Sum-rule bounds on the polarizability of HAsS

HAsS lies in the yz plane, with z pointing from As to S and H on the +y side. It has As–H = 1.56 Å, As–S = 2.06 Å and ∠HAsS = 101°. Ĥ is the Coulomb Hamiltonian of 8 electrons (42 more are frozen) in 8 orbitals: 17a′² 18a′² 6a″² 19a′² of Hartree–Fock (RHF) in aug-cc-pVDZ, and the 4 virtual combinations spanning their coupled response to an electric field along z. Its rounded integrals define a finite-basis problem, not the continuum one. Energies are in Eh, with totals counted from E(RHF) = −2632.274 Eh. The Fock levels are 17a′ −0.510 (42% on As), 18a′ −0.435 (51% on As), 6a″ −0.390 (64% on S), 19a′ −0.348 (72% on S), v₁ −0.021, v₂ 0.129, v₃ 0.219 and v₄ 0.334. Percentages are uncertified weights of orbitals on atoms and, below, of vectors in excitations i → a of the RHF determinant (only the largest are listed).

ψ is the lowest of 924 ¹A′ states (in Cs). An excited state n, at ω above it, has strength s = |⟨n|Z|ψ⟩|², where Z sums the electrons' coordinates. Bound α_zz = 2Σs/ω in atomic units, from the sums m_k = Σsωᵏ, which are expectation values in ψ, and a sharp floor under ω. Bounds are rounded outwards. Widths are taken from the printed bounds; other table entries, intermediate steps and diagnostics use unrounded values.

Z takes ψ into 923 excited ¹A′ states, as 30% 6a″ → v₁, 28% 18a′ → v₂ and 19% 19a′ → v₃. The lowest (81% 6a″ → v₁) has ω ≥ Δ = 0.203. Both ψ and Δ come from an untimed diagonalization, and are then verified. The sums are m₀ = 11.5735, m₁ = 4.29285, m₂ = 1.68144 and m₃ = 0.699076. Putting every ω at Δ gives Unsöld's α_zz ≤ 2m₀/Δ = 23.147/0.203 ≈ 115. The mean is a₁ = m₁/m₀ = 0.37092, so by convexity α_zz ≥ 23.147/0.37092 ≈ 62.4. With the variance b₁² = m₂/m₀ − a₁² ≈ 0.00770, the worst case is a 2×2 matrix with elements a₁, b₁ and a* that has one level at Δ. That needs a* = 0.203 + 0.00770/(0.37092 − 0.203) ≈ 0.2489, so α_zz ≤ 23.147/(0.37092 − 0.00770/0.2489) ≈ 68.1. From m₃ the true element is a₂ ≈ 0.4750, and 23.147/(0.37092 − 0.00770/0.4750) ≈ 65.2 is a lower bound again. In general the sums through m_2k fix k Lanczos steps, and α_zz = 2m₀/(a₁ − b₁²/(a₂ − b₂²/…)). As the derivatives of 1/ω alternate in sign, this is too low when cut off after a_k (Gauss), and too high when closed by the a* that puts a pole at Δ (Radau):
k | a_k | b_k | a* | α_zz ≥ | ≤ | width/middle
1 | 0.3709 | 0.08776 | 0.2489 | 62.4 | 68.1 | 8.7%
2 | 0.4750 | 0.3258 | 0.6723 | 65.2 | 66.8 | 2.4%
3 | 0.9076 | 0.3883 | 0.8439 | 66.24 | 66.61 | 0.56%
4 | 1.425 | 0.6351 | 0.8967 | 66.42 | 66.54 | 0.18%
5 | 1.499 | 0.7573 | 1.156 | 66.482 | 66.523 | 0.062%
6 | 1.715 | 0.7912 | 1.322 | 66.503 | 66.518 | 0.023%

The 6 steps take 9 ms. At k = 2, Gauss puts the rounded strengths 8.74 at 0.321 and 2.83 at 0.525, and Radau 1.80 at 0.203, 9.67 at 0.396 and 0.11 at 0.919. The uncertified spectrum's main lines are 1.34 at 0.203 (81% 6a″ → v₁), 4.14 at 0.357 (47% 19a′ → v₃) and 1.92 at 0.410 (56% 6a″ 19a′ → v₁ v₂). Radau's pole at Δ gives 27% of its bound, and the real level 20% of α_zz. The upper side has 17% of the unrounded slack. The oscillator strengths sum to 2m₁ = 8.59, against 8 active electrons, and Kirkwood's continuum formula 4m₀²/8 = 66.97 is no lower bound here: it exceeds the upper one.

For comparison, coupled Hartree–Fock with all electrons and all of aug-cc-pVDZ gives α_zz = 73.8 (uncertified). At a frequency ν < 0.203, 2/ω becomes 1/(ω − ν) + 1/(ω + ν). At k = 6, the ν² coefficient of α_zz lies in [704.3, 709.0], and α_zz(ν) in:
ν | k = 1 | k = 2 | k = 6
0.061 | [64.1, 71.5] | [67.4, 69.8] | [69.283, 69.321]
0.12 | [69.6, 85.2] | [74.7, 81.3] | [79.71, 80.00]
0.18 | [81.6, 168.1] | [91.6, 144.8] | [123, 134]

Changing As–S from 2.06 Å, with new orbitals:
As–S | Δ | m₀ | a₁ | b₁ | α_zz at k = 1 | at k = 6
1.80 Å | 0.226 | 10.73 | 0.3990 | 0.0809 | [53.7, 57.4] | [55.8010, 55.8071]
2.40 Å | 0.152 | 11.51 | 0.3346 | 0.114 | [68.8, 83.5] | [79.802, 79.836]
2.80 Å | 0.090 | 13.36 | 0.2774 | 0.0843 | [96.3, 120.5] | [106.19, 106.48]

So α_zz rises at each step from 1.80 Å to 2.80 Å.